Blume–Emery–Griffiths model on the three-layer bcc(100) film, with J₁, K₁, h and D

The infinite three-layer bcc(100) film consists of the integer points (x, y, z) with x ≡ y ≡ z mod 2 and z = 0, 2 (type A) or 1 (type B), with metric R² = x² + y² + z². Each site has a spin S = 0 or ±1, and H = Σ J SᵢSⱼ + Σ K Sᵢ²Sⱼ² + Σ D Sᵢ² − Σ h Sᵢ, counting each pair once, with couplings labelled by symmetry class.

class | R² | example | pairs per site
1 | 3 | (0,0,0) to (1,1,1), A–B | 8/3

Bound the ground-state energy per site, E₀, for (J₁, K₁, h, D) = (−4, −4, 1, 2), (4, 3, 5, 8) and (3, 2, 7, 2).

With spatial averages M = ⟨S⟩, Q = ⟨S²⟩, C = ⟨SᵢSⱼ⟩ and X = ⟨Sᵢ²Sⱼ²⟩, the energy per site is E = (8/3)J₁C₁ + (8/3)K₁X₁ − (2/3)hM_A − (1/3)hM_B + (2/3)DQ_A + (1/3)DQ_B. An inequality that holds in every state of a small cluster can be averaged over all the cluster's symmetry images. That makes it a linear constraint on these moments in any configuration, periodic or not. Below, a, b, c, … are the values on a cluster's sites, in order, and brackets give the classes of their pairs. Each step adds a constraint that the last optimum violates, and minimizes E again. The steps were picked from a wider search, with the final certificate known.

For (−4, −4, 1, 2), E = −(2/3)M_A − (1/3)M_B + (4/3)Q_A + (2/3)Q_B − (32/3)C₁ − (32/3)X₁. Term by term, E ≥ −67/3 at the moments (M_A, M_B, Q_A, Q_B, C₁, X₁) = (1, 1, 0, 0, 1, 1).
On the site a (0,0,0) [type A], the integer N = a has ⟨N⟩ = M_A and ⟨N²⟩ = Q_A, so N(N−1) ≥ 0 gives L₁ = −M_A + Q_A ≥ 0. It was −1 at the last optimum; now linear programming gives E ≥ −65/3 at (0, 1, 0, 0, 1, 1).
On (1,1,1) [type B], (a)(a−1) ≥ 0 gives L₂ = −M_B + Q_B ≥ 0. It was −1; now E ≥ −64/3 at (0, 0, 0, 0, 1, 1).
On (0,0,0), (1,1,1) [types AB; in class 1], (a−b)(a−b+1) ≥ 0 gives L₃ = M_A − M_B + Q_A + Q_B − 2C₁ ≥ 0. It was −2; now E ≥ −62/3 at (1, 0, 1, 0, 1, 1).
On the sites of L₃, (a−b)(a−b−1) ≥ 0 gives L₄ = −M_A + M_B + Q_A + Q_B − 2C₁ ≥ 0. It was −2; now E ≥ −61/3 at (1, 1, 1, 1, 1, 1).
The certificate is E + 61/3 = (5/6)L₁ + (1/6)L₂ + (1/3)L₃ + (1/6)L₄ + (29/3)(1 − C₁) + (32/3)(1 − X₁), in which no term is negative. From above, a search of periodic cells suggests S = +1 everywhere. Per cell SᵢSⱼ sums to 8 over 8 pairs, which matches the optimum, so E₀ = −61/3.
Relative to the ordering energy (a uniformly random configuration’s energy minus this one’s), −92/27 + 61/3 = 457/27, the gap went 12%, 7.9%, 5.9%, 2.0%, 0, and dropping one constraint reopens it to 3.9% (L₃) or 2.0% (L₄). Dropping just L₁ or L₂ costs nothing. For general couplings the multipliers are (3h + D)/6 on L₁, (3h − D)/6 on L₂, (D − h)/3 on L₃, (D − h)/6 on L₄, (3h − 8J₁ − 3D)/3 on (1 − C₁) and −8K₁/3 on (1 − X₁). Varying h alone, the proof holds for 2/3 ≤ h ≤ 2.

For (4, 3, 5, 8), E = −(10/3)M_A − (5/3)M_B + (16/3)Q_A + (8/3)Q_B + (32/3)C₁ + 8X₁. With L₁ to L₄, E ≥ −32/3 at (0, 0, 0, 0, −1, 0).
On the sites of L₃, (a+b)(a+b−1) ≥ 0 gives L₅ = −M_A − M_B + Q_A + Q_B + 2C₁ ≥ 0. It was −2; now E ≥ −19/3 at (0, −1, 0, 1, −1, 0).
On the sites of L₃, (a+b)(a+b+1) ≥ 0 gives L₆ = M_A + M_B + Q_A + Q_B + 2C₁ ≥ 0. It was −2; now E ≥ −13/3 at (1, −1, 1, 1, −1, 0).
On the sites of L₃, ab + a²b² ≥ 0 in all 3² states, so L₇ = C₁ + X₁ ≥ 0. It was −1; now E ≥ 0 at (0, 0, 0, 0, 0, 0).
The certificate is E = (5/3)L₁ + (5/3)L₅ + (22/3)L₇ + 2Q_A + Q_B + (2/3)X₁. Take S = 0 everywhere. Per cell SᵢSⱼ sums to 0 over 8 pairs, which matches the optimum, so E₀ = 0.
Relative to the ordering energy, 80/9, the gap went 120%, 71%, 49%, 0, and dropping one constraint reopens it to 7.5% (L₁), 19% (L₅) or 49% (L₇). For general couplings the multipliers are h/3 on L₁, h/3 on L₅, (8J₁ − 2h)/3 on L₇, (2D − 2h)/3 on Q_A, (D − h)/3 on Q_B and (8K₁ + 2h − 8J₁)/3 on X₁. Varying h alone, the proof holds for 4 ≤ h ≤ 8. Above 8 the structure is beaten by S = +1 on type A and S = 0 on type B, with moments (1, 0, 1, 0, 0, 0).

For (3, 2, 7, 2), E = −(14/3)M_A − (7/3)M_B + (4/3)Q_A + (2/3)Q_B + 8C₁ + (16/3)X₁. With L₁ to L₇, E ≥ −5 at (1, 1, 1, 1, 0, 0).
On the sites of L₃, (2a+b−1)(2a+b−2) ≥ 0 gives L₈ = 2 − 6M_A − 3M_B + 4Q_A + Q_B + 4C₁ ≥ 0. It was −2; now E ≥ −31/9 at (1, 1/3, 1, 1, 0, 0).
On the sites of L₃, (2a+b−2)(2a+b−3) ≥ 0 gives L₉ = 6 − 10M_A − 5M_B + 4Q_A + Q_B + 4C₁ ≥ 0. It was −2/3; now E ≥ −10/3 at (1, 0, 1, 0, 0, 0).
The certificate is E + 10/3 = (16/3)L₇ + (1/2)L₈ + (1/6)L₉ + (4/3)(1 − Q_A). Take S = +1 on type A and S = 0 on type B. Per cell SᵢSⱼ sums to 0 over 8 pairs, which matches the optimum, so E₀ = −10/3.
Relative to the ordering energy, 100/27 + 10/3 = 190/27, the gap went 24%, 1.6%, 0, and dropping one constraint reopens it to 71% (L₇), 4.7% (L₈) or 1.6% (L₉). For general couplings the multipliers are (4K₁ + 2D − 4J₁)/3 on L₅, 8K₁/3 on L₇, (16J₁ − 16K₁ − h − 3D)/6 on L₈, (8K₁ + h + D − 8J₁)/6 on L₉, (4K₁ + 2D − 4J₁)/3 on (1 − M_A) and (12J₁ − 12K₁ − 4D)/3 on (1 − Q_A). Varying K₁ alone, the proof holds for 2 ≤ K₁ ≤ 35/16.

The searches whose results were kept took 0.3 s.